Delsarte–Yudin bounds for 54 axes on ℝP³ with the Riesz repulsion 1/r⁴

N = 54 undirected axes in ℝ⁴ act as classical particles. Two at an angle θ have the distance r = sin θ. (As unit quaternions they are orientations of a rigid body, and θ is half the rotation angle.) The energy E sums 1/r⁴ over all 1431 pairs, and E₀ is its minimum.

Bounds are rounded outwards (lower ones down, upper ones up). Gaps come from the printed bounds, and shares of the gap are rounded so that they add up.

With t = cos²θ, a pair has f(t) = 1/(1 − t)². The zonal polynomials of ℝP³ are P₁ = (4t − 1)/3, P₂ = (16t² − 12t + 1)/5, P₃ = (64t³ − 80t² + 24t − 1)/7, P₄ = (256t⁴ − 448t³ + 240t² − 40t + 1)/9, P₅ = (1024t⁵ − 2304t⁴ + 1792t³ − 560t² + 60t − 1)/11, … By the addition theorem, each structure factor S_k = 1 + (1/27) Σ_pairs P_k(t) is a sum of squares. For h = Σ c_k P_k,
E = 1458 c₀ − 27 h(1) + Σ_pairs (f − h) + 27 Σ_(k≥1) c_k S_k,
so E₀ ≥ 1458 c₀ − 27 h(1) if h ≤ f and c₁, c₂, … ≥ 0.

Where should h touch f? The uniform moments are ⟨t^j⟩ = 1/4, 1/8, 5/64, 7/128, 21/512, … If S₁ to S_m vanished, a particle's 53 partners would have Σ t^j = 54⟨t^j⟩ − 1 = 25/2, 23/4, 103/32, 125/64, 311/256, … up to j = m. Rule m, the Gauss or Radau quadrature for these sums, puts w partners at each root t of a polynomial. As f's derivatives are nonnegative, its Hermite interpolant there is an h ≤ f. Each has c_k ≥ 0, and proves E₀ ≥ 27 Σ w f. The last column is the rule's own 1 + Σ w P_(m+1)(t), which no real configuration can make negative. All entries are calculated from the unrounded t and w.
m | polynomial | t (w) | f(t) | lower bound | S_(m+1)
1 | 106t − 25 | 0.236 (53) | 1.713 | 2450 | −9.0
2 | t(50t − 23) | 0 (25.83), 0.460 (27.17) | 1.000, 3.429 | 3213 | −5.2
3 | 352t² − 234t + 17 | 0.083 (36.76), 0.582 (16.24) | 1.189, 5.717 | 3687 | −2.6
4 | t(272t² − 224t + 33) | 0 (15.55), 0.192 (25.38), 0.631 (12.07) | 1.000, 1.532, 7.359 | 3868.7 | 0.29
At m = 5, 608t³ − 480t² + 60t + 1 has a root outside (0, 1). Rule 4 has S₆ = 5.4, S₇ = −2.1, S₈ = 0.98, S₉ = 1.0, S₁₀ = 1.3.

For an explicit h of degree 4, round the nodes to 0, 0.2, 0.2, 0.65, 0.65 (doubled where h is tangent). Calculated unrounded and shown to 4 decimals, f's divided differences are
order 0: 1, 1.5625, 1.5625, 8.1633, 8.1633
order 1: 2.8125, 3.9063, 14.6684, 46.6472
order 2: 5.4688, 23.9158, 71.0641
order 3: 28.3801, 104.7741
order 4: 117.5292
h = 1 + 2.8125t + 5.4688t(t − 0.2) + 28.3801t(t − 0.2)² + 117.5292t(t − 0.2)²(t − 0.65)
= 1 − 0.2018t + 29.3755t² − 95.0255t³ + 117.5292t⁴
= 3.625 + 14.8477 P₁ + 17.9703 P₂ + 12.1024 P₃ + 4.1319 P₄.
Here f − h = t(t − 0.2)²(t − 0.65)² f⁽⁵⁾(ξ)/120 ≥ 0, h(1) = 52.6773 and E₀ ≥ 3862.

Rule 4 violates S₇ ≥ 0. Linear programs go further, with h ≤ f proved in interval arithmetic.
degree | k > 4 held at S_k ≈ 0 | nearest shells t (w) with w ≥ 0.01, uncertified | lower bound | next S_k ≤ −0.002 (k ≤ 18) | seconds
7 | 7 | 0.015 (19.02), 0.215 (22.32), 0.636 (11.65) | 3881.1 | S₈ = −1.2 | 0.04
8 | 7, 8 | 0.089 (12.8), 0.249 (16.59), 0.639 (11.3) | 3889.5 | S₁₁ = −0.051 | 0.06
11 | 7, 8, 11 | 0.091 (12.75), 0.249 (16.52), 0.639 (11.3) | 3889.6 | – | 0.06

The best of 1000 numerical descents has, numerically, 29 kinds of site, with t from 0 to 0.699. Its verified energy gives 3889.6 ≤ E₀ ≤ 3921.6. Relative to the upper bound, the gap is 38% at degree 1, 18% at 2, 6.0% at 3, 1.3% at 4, 1.0% at 7, 0.82% at 8 and 0.82% at 11.

Of the remaining gap of 32.0, Σ (f − h) supplies 49.2% (all shares are uncertified, and from unrounded values). Here the trial's pairs are assigned to the relaxed optimum's nearest shell in t:
r | partners, relaxed | partners, trial | share of gap
0.600 | 11.3 | 11.26 | 41.6%
0.866 | 16.5 | 16.48 | 7.2%
0.954 | 12.7 | 11.56 | 0.3%
1.000 | 12.4 | 13.7 | 0.1%
The S_k supply 50.8%. Forbidding P_k at degree 11 adds the last column to the relative gap. A 0 means zero within the solvers' tolerance.
k | c_k | relaxed S_k | trial S_k | share of gap | loss
1 | 14.3 | 0 | 0.0046 | 5.5% | 59%
2 | 16.7 | 0 | 0.0028 | 4.0% | 33%
3 | 10.8 | 0 | 0.011 | 10.1% | 16%
4 | 3.55 | 0 | 0.044 | 13.4% | 4.8%
5 | 0 | 0.81 | 0.94 | 0% | 0
6 | 0 | 3.8 | 3.3 | 0% | 0
7 | 0.570 | 0 | 0.21 | 10.1% | 0.53%
8 | 0.337 | 0 | 0.20 | 5.8% | 0.21%
9 | 0 | 0.31 | 0.55 | 0% | 0
10 | 0 | 2.9 | 2.0 | 0% | 0
11 | 0.0271 | 0 | 0.83 | 1.9% | 0.00088%

No slack term can exceed the gap, so a ground state has every r ≥ 0.36 (by interval bounds on the last f − h; the trial's least is 0.549) and S₁ ≤ 32.0/(27c₁) ≤ 0.083.